Rydberg blockade on a line of 7, at detuning Δ = 2

7 atoms are numbered along a line, and neighbours are blockaded. No such pair may be doubly excited. In units of half the Rabi frequency, H = −Σ σˣᵢ − Δk on the allowed configurations, where k counts excited atoms and Δ = 2. Bound the lowest energy E₀.

Bounds, including those on Hψ/ψ, ⟨k⟩ and the cliques' levels, are rounded outwards (lower ones down, upper ones up). Widths come from the printed bounds.

Keeping the blockade only inside the cliques {1,2}, {3}, {4,5}, {6,7} enlarges the space, which can only lower the energy. Each clique is then a superatom whose drive grows as √size, with lowest level −(2 + √(4 + 4×2))/2 > −2.733 and −(2 + √(4 + 4×1))/2 > −2.415, so E₀ ≥ −3×2.733 − 2.415 = −10.614.

Off-diagonal elements are ≤ 0, so E₀ ≥ min Hψ/ψ for any ψ > 0 (Barta). The N(k) configurations with k excitations leave at most F(k) atoms free to be excited. Take ψ = 1.52ᵏ. Then Hψ/ψ (last column) is lowest for an excited set that leaves the most free:
k | N | such a set | its free atoms | F | −k/1.52 − 2k − 1.52F ≥
0 | 1 | {} | {1…7} | 7 | −10.64
1 | 7 | {1} | {3…7} | 5 | −10.26
2 | 15 | {1,3} | {5,6,7} | 3 | −9.88
3 | 10 | {1,3,5} | {7} | 1 | −9.5
4 | 1 | {1,3,5,7} | {} | 0 | −10.64
So this ψ gives E₀ ≥ −10.64. From above, ψ = 2.8ᵏ weights the rows by N×7.84ᵏ ≈ 1, 54.9, 922, 4819, 3778. The unrounded weights give ⟨k⟩ ≥ 3.2865, so E₀ ≤ −(2 + 2/2.8)⟨k⟩ ≤ −8.92.

Now let ψ be any function of k. Barta gives E₀ ≥ −9.98 if every ratio r(k) = ψ(k+1)/ψ(k) has F(k)r(k) ≤ 9.98 − 2k − k/r(k−1). Rounding each down:
  r(0) = 9.98/7 → 1.425
  r(1) = (9.98 − 2 − 1/1.425)/5 → 1.455
  r(2) = (9.98 − 4 − 2/1.455)/3 → 1.535
  r(3) = (9.98 − 6 − 3/1.535)/1 → 2.025
and finally 9.98 − 8 − 4/2.025 ≈ 0.0047 ≥ 0. This is a tridiagonal eigenproblem with squared off-diagonals (k+1)F(k) = 7, 10, 9, 4. Rayleigh's upper bound replaces F(k) by its mean (k+1)N(k+1)/N(k), giving 7, 2²×15/7 ≈ 8.57, 3²×10/15 ≈ 6.00, 4²×1/10 ≈ 1.60.

Or each excited atom brings its own factor:
atoms | neighbours | factor | true occupation ≈
1, 7 | 1: {2} | 1.96 | 0.84
2, 6 | 2: {1,3} | 0.74 | 0.004
3, 5 | 3: {2,4} | 1.96 | 0.84
4 | 4: {3,5} | 0.74 | 0.004
Of the 34 configurations, none is worse than the first of these three:
  none excited, all free: −4×1.96 − 3×0.74 ≥ −10.060
  {2,4,6} excited, none free: −6 − 3/0.74 ≥ −10.055
  {1,3,5,7} excited, none free: −8 − 4/1.96 ≥ −10.041
So E₀ ≥ −10.060, against −10.64 with one factor.

Barta's and Rayleigh's bounds, each optimized separately, with parameters counted after symmetry and widths relative to the 1.6834 that driving provably gains below −8:
  ψ(k), from the two tridiagonal eigenvalues (4 parameters): [−9.9777, −9.0847], 53%
  a factor per excited atom (4 parameters): [−10.0458, −9.6817], 22%
  × a function of k (7 parameters): [−9.7771, −9.6823], 5.6%
  × a factor per free atom (10 parameters): [−9.6922, −9.6833], 0.53%
  eigenvector (all 34 configurations): [−9.6835, −9.6834]

Eigenvectors also give E₀ ≥ −8.8551 at Δ = 1.75 and −10.5389 at 2.25. By concavity in Δ, the ground state's ⟨k⟩ lies between 4(9.6834 − 8.8551) = 3.3132 and 4(10.5389 − 9.6834) = 3.422. So a measurement finds the one maximum independent set with probability ≥ ⟨k⟩ − 3 ≥ 0.3132 (numerically 0.51).